The Hartree–Fock weight in tetrafluoroethylene, from energy moments

Tetrafluoroethylene, C₂F₄, has the SMILES FC(F)=C(F)F, whose order numbers its heavy atoms. It is held planar, with these (y, z) in Å and their images under y → −y and z → −z: F1 (1.11, 1.39), C2 (0, 0.66). Ĥ is the Coulomb Hamiltonian of 36 electrons (12 more are frozen) in 20 orbitals: 3ag² 3b₁u² 2b₂u² 2b₃g² 4ag² 4b₁u² 5ag² 3b₂u² 1b₃u² 3b₃g² 1b₂g² 5b₁u² 1b₁g² 1au² 4b₂u² 4b₃g² 6ag² 2b₃u² of Hartree–Fock (RHF) in cc-pVDZ, and the lowest 2 of the 6 virtual combinations closest to the STO-3G space. Its rounded integrals define a finite-basis problem, not the continuum one. Energies are in mEh, with totals counted from E(RHF) = −473.439 Eh. The Fock levels are 3ag −1726, 3b₁u −1711, 2b₂u −1666, 2b₃g −1656, 4ag −1106, 4b₁u −914, 5ag −859, 3b₂u −838, 1b₃u −799, 3b₃g −783, 1b₂g −758, 5b₁u −734, 1b₁g −712, 1au −706, 4b₂u −690, 4b₃g −676, 6ag −673, 2b₃u −406, 2b₂g 228 and 5b₂u 353. Percentages are uncertified weights of vectors in excitations i → a of the RHF determinant (only the largest are listed).

ψ is the lowest of 1790 ¹Ag states (in D₂h), with energy E₀. Bound w = |⟨Φ|ψ⟩|², for the RHF determinant Φ, from its Lanczos coefficients a_k (diagonal) and b_k, which encode its energy moments, and a sharp floor under the second level. Bounds are rounded outwards. Widths are taken from the printed bounds; other table entries, intermediate steps and diagnostics use unrounded values.

As exceptions, (V/D)², the share of the variance and the share of the slack come from the printed numbers.

The second ¹Ag level (83% 1b₂g → 2b₂g), rounded down, is β = 631. A verified Cholesky factorization of Ĥ − β plus a rank-one term proves that only ψ lies below it (this step needs the whole matrix, and is not timed below). So w is Φ's whole weight below 631. These are the heaviest excitations in ψ, each with the norm V and mean energy D of its part of ĤΦ, and the first-order weight (V/D)² (all uncertified):
excitation | coupling V | energy D | (V/D)² | weight in ψ
2b₃u² → 2b₂g² | 123 | 665 | 0.034 | 0.031
1b₃u 2b₃u → 2b₂g² | 62 | 1140 | 0.0030 | 0.0043
3b₂u 1b₂g → 2b₂g 5b₂u | 63 | 1755 | 0.0013 | 0.00097
3b₂u² → 5b₂u² | 61 | 1848 | 0.0011 | 0.00080
1au 6ag → 2b₂g 5b₂u | 42 | 1489 | 0.00080 | 0.00057

Their V² make up 52% of the variance, b₁² = 233.05². With a₁ = 0, Cantelli's inequality gives w ≥ 631²/(631² + 233.05²) ≈ 0.879. Next, a₂ = 1803.42, so the Ritz values are 901.71 ∓ √(901.71² + 233.05²) = −29.63 and 1833.05. As E₀ is below the first, averaging (Ĥ − 1833.05)² in Φ gives w ≤ (233.05² + 1833.05²)/1862.68² ≈ 0.985 (Gauss). For the other side, the pivots of the Lanczos matrix minus β start from d₁ = −631, with d₂ = 1803.42 − 631 + 233.05²/631 = 1258.5. Closing the chain with a* = β + b₂²/d₂ = 631 + 1046.72²/1258.5 = 1501.6 makes β an eigenvalue, with the levels −47.5, 631 and 2721.5 (Gauss–Radau) and the lowest eigenvector (1, −0.2038, 0.1377). No spectrum with these moments has less weight below β (Chebyshev–Markov–Stieltjes), so w ≥ 1/(1 + 0.2038² + 0.1377²) ≈ 0.942.

Repeating this for 9 steps (37 ms to find a_k and b_k), the lowest levels also enclose E₀ (Lehmann, Ritz). The last column uses the uncertified w = 0.95674:
k | a_k | b_k | d_k | a* | E₀ ≥ | E₀ ≤ | w ≥ | w ≤ | width/(1 − w)
1 | 0 | 233 | −631 | 545 | −86.1 | 0 | 0.879 | 1 | 2.8
2 | 1803 | 1047 | 1258 | 1502 | −47.5 | −29.6 | 0.942 | 0.985 | 0.99
3 | 2632 | 1440 | 1131 | 2465 | −43.4 | −37.9 | 0.953 | 0.971 | 0.42
4 | 3592 | 1792 | 1127 | 3482 | −42.7 | −41.0 | 0.9550 | 0.9617 | 0.15
5 | 5250 | 1938 | 1768 | 2755 | −42.40 | −41.95 | 0.9560 | 0.9582 | 0.051
6 | 5195 | 2298 | 2439 | 2795 | −42.30 | −42.14 | 0.95648 | 0.95732 | 0.019
7 | 4413 | 1815 | 1618 | 2668 | −42.266 | −42.221 | 0.95664 | 0.95693 | 0.0067
8 | 4421 | 1916 | 1752 | 2726 | −42.257 | −42.242 | 0.956700 | 0.956799 | 0.0023
9 | 4967 | 1939 | 2241 | 2309 | −42.2527 | −42.2486 | 0.956726 | 0.956759 | 0.00076

At k = 3, 21% of the slack is in the lower bound, whose spectrum puts 0.039 at 631. The true second level has 0.00022, and the heaviest excited levels have 0.012 at 646 (53% 4b₂u → 5b₂u), 0.019 at 650 (54% 2b₃u² → 2b₂g²) and 0.0034 at 1053 (81% 1b₃u 2b₃u → 2b₂g²), uncertified. Lowering β to 294 or 92 would leave w ≥ 0.907 or 0.695. Knowing E₀ = −42.25 would give Eckart's w ≥ 631/673.25 ≈ 0.937, and Gordon's w ≤ 1/(1 + (42.25/233.05)²) ≈ 0.969, and then [0.9541, 0.9595] at k = 2, [0.9560, 0.9573] at k = 3 and [0.95647, 0.95691] at k = 4.